Is there a bond in the 6gφ state of BeHe⁵⁺?

An electron in ℝ³ has H = −½Δ − 4/r_A − 2/r_B in atomic units, with A and B fixed R apart. In ξ = (r_A+r_B)/R and η = (r_B−r_A)/R, the level that becomes 6g in the united atom, 6gφ, has axial angular momentum m = 3, one node in ξ and one node in η. With its energy E(R), does W = E + 8/R have a well, or dip under its limit at infinite R?

Bounds are rounded outwards (lower ones down, upper ones up), with distances after "good to" rounded up. The percentage and the limit on t come from the printed numbers, and are rounded down.

5fφ and 6gφ never cross, so at large R they end at −8/25 (n = 5 on A) and −2/9 (n = 6 on A), 6gφ with parabolic numbers n₁ = 1, n₂ = 1. There W ≈ −2/9 + 6/R + 315/(4R³) (uncertified), which repels at long range through the charges 2 and 3 of the fragments.

With E = −2p²/R², 2r_Ar_B(H−E) is the sum of X = −∂(ξ²−1)∂ + 9/(ξ²−1) + p²(ξ²−1) − 6Rξ on ξ > 1 and Y = −∂(1−η²)∂ + 9/(1−η²) + p²(1−η²) − 2Rη on |η| < 1. X's second eigenvalue α and Y's second β grow with p and cancel at the level, so 6gφ lies above a trial energy exactly when α + β > 0 there. On Laguerre and Legendre series, X and Y are diagonal plus a sum of squares. Dropping the squares beyond a cut gives exact floors under α and β, and zeroing the coefficients beyond it gives ceilings. At R = 94, cuts at N Laguerre and L Legendre terms give:
N | L | W ≥ | W ≤ | above −2/9?
3 | 13 | −0.3177 | −0.1278 | undecided
3 | 15 | −0.2225 | −0.1426 | undecided
3 | 17 | −0.1984 | −0.1518 | yes
3 | 19 | −0.1756 | −0.1563 | yes
3 | 21 | −0.1614 | −0.1578 | yes
3 | 24 | −0.1586 | −0.1582 | yes

By the virial theorem the product RE falls as R grows, with slope −⟨−½Δ⟩. So a floor under E at R keeps W ≥ −2/9 inwards as far as (RE + 8)/(−2/9). From R = 120:
E(120) ≥ −0.239, so RW ≥ 120×(−0.239) + 8 = −20.68, good to 94.
E(94) ≥ −0.244, so RW ≥ 94×(−0.244) + 8 = −14.936, good to 68.
E(68) ≥ −0.252, so RW ≥ 68×(−0.252) + 8 = −9.136, good to 42.
E(42) ≥ −0.27, so RW ≥ 42×(−0.27) + 8 = −3.34, good to 16.
E(16) ≥ −0.338, so RW ≥ 16×(−0.338) + 8 = 2.592, which isn't negative.
These 5 steps (50 ms) prove W ≥ −2/9 for all R ≤ 120. They exclude neither a well above −2/9 nor one beyond 120. The 6/R alone would allow steps of 6/(2/9) ≈ 27; the first is 26, and the shortest but the last 26.

At R = 94, E ≤ −0.24341 lies at least 0.0211 under −2/9, which is at least 24.7% of the repulsion 8/94. Multiplying both charges by t and dividing R by t multiplies E by t² and the repulsion by t³, so 6gφ would dip under its limit for t < 0.247.